Driven Jaynes–Cummings model: bounds on ⟨σz⟩

A doublet (σz = ±1, σ₊ = σ₋† = |↑⟩⟨↓|) couples to an untruncated oscillator a. In units of a's quantum,
H = a†a + 2.5σz + 0.4(aσ₊ + a†σ₋) + 0.25(σ₊ + σ₋).
Enclose ⟨σz⟩ in the lowest of the states that H connects to |0,↓⟩ (no quanta).

Bounds, which may include a small safety margin, are rounded outwards (lower ones down, upper ones up), and pivots are rounded down. Widths come from the printed numbers.

aσ₊ annihilates |0,↓⟩, and σ₊ and a†σ₋ alternately generate |0,↓⟩, |0,↑⟩, |1,↓⟩, |1,↑⟩, |2,↓⟩, …. In this chain d(n) = ⟨n|H|n⟩ and β(n) = ⟨n−1|H|n⟩², counting sites from 0.
|j,↓⟩: d(2j) = j − 2.5, β(2j) = 0.16j.
|j,↑⟩: d(2j+1) = j + 2.5, β(2j+1) = 0.0625.
Thus d = −2.5, 2.5, −1.5, 3.5, −0.5, 4.5, 0.5, 5.5, … and β = 0, 0.0625, 0.16, 0.0625, 0.32, 0.0625, 0.48, 0.0625, ….

The lowest state is a trial state for H + εσz, whose lowest level therefore obeys E(ε) ≤ E(0) + ε⟨σz⟩. So E(0) is needed from above, and E(±ε) from below. The state ψ = (100, −5, 2) has Σψ² = 10029 and Σdψ² = −25000 + 62.5 − 6 = −24943.5, and the links subtract 2(500√0.0625 + 10√0.16) ≥ 258, so ⟨H⟩ ≤ (−24943.5 − 258)/10029 ≤ −2.5128. Its own value of σz, (−10000 + 25 − 4)/10029 ≈ −0.995, is no bound.

For ε = 0.05, d(2j) = j − 2.55 and d(2j+1) = j + 2.55. For any weight q > 0, a link can lower the energy by at most qψ(n)² + (β/q)ψ(n−1)², by a completed square. So H ≥ diag R, with R(n) = d(n) − q(n) − β(n+1)/q(n+1) and q(0) = 0. The weights q(2j) = 0.8j and q(2j+1) = 5 give
R(2j) = j − 2.55 − 0.8j − 0.0125 = 0.2j − 2.5625,
R(2j+1) = j + 2.55 − 5 − 0.2 = j − 2.65.
Beyond site 3, R(n) ≥ R(4) = −2.1625 ≥ x = −2.5628, so there the pivots of H − x, eliminated inwards by p(n) = d(n) − x − β(n+1)/p(n+1), are at least q(n). From q(4) = 1.6, rounding down:
p(3): 6.1128 − 0.32/1.6 → 5.9128
p(2): 1.0128 − 0.0625/5.9128 → 1.0022
p(1): 5.1128 − 0.16/1.0022 → 4.9531
p(0): 0.0128 − 0.0625/4.9531 → 0.0001
All are positive, so E(0.05) ≥ −2.5628.

For ε = −0.05, d(2j) = j − 2.45 and d(2j+1) = j + 2.45. The same q gives R(2j) = 0.2j − 2.4625 and R(2j+1) = j − 2.75. Beyond site 3, R(n) ≥ R(4) = −2.0625 ≥ x = −2.4633, and from q(4) = 1.6:
p(3): 5.9133 − 0.32/1.6 → 5.7133
p(2): 1.0133 − 0.0625/5.7133 → 1.0023
p(1): 4.9133 − 0.16/1.0023 → 4.7536
p(0): 0.0133 − 0.0625/4.7536 → 0.0001
So E(−0.05) ≥ −2.4633.

Hence ⟨σz⟩ ≥ (−2.5628 + 2.5128)/0.05 = −1 (which is trivial) and ⟨σz⟩ ≤ (−2.5128 + 2.4633)/0.05 = −0.99. With more digits in the energies:
last site kept | ε | lower | upper | width/range of σz
1 | ±0.1 | −1.001 | −0.989 | 0.0060
1 | ±0.01 | −1.05 | −0.94 | 0.055
1 | ±0.001 | −1.52 | −0.47 | 0.53
3 | ±0.1 | −0.99492 | −0.99448 | 2.2e-4
3 | ±0.01 | −0.994745 | −0.994670 | 3.8e-5
3 | ±0.001 | −0.99487 | −0.99455 | 1.6e-4
5 | ±0.1 | −0.99492 | −0.99448 | 2.2e-4
5 | ±0.01 | −0.994730 | −0.994685 | 2.3e-5
5 | ±0.001 | −0.9947101 | −0.9947054 | 2.4e-6

The curvature −E″(0) ≈ 0.0043 adds about 0.0043|ε| to the width at small ε, while errors in the energies are divided by |ε|. From the row with last site 5 and ε = ±0.001, −0.9947101 ≤ ⟨σz⟩ ≤ −0.9947054.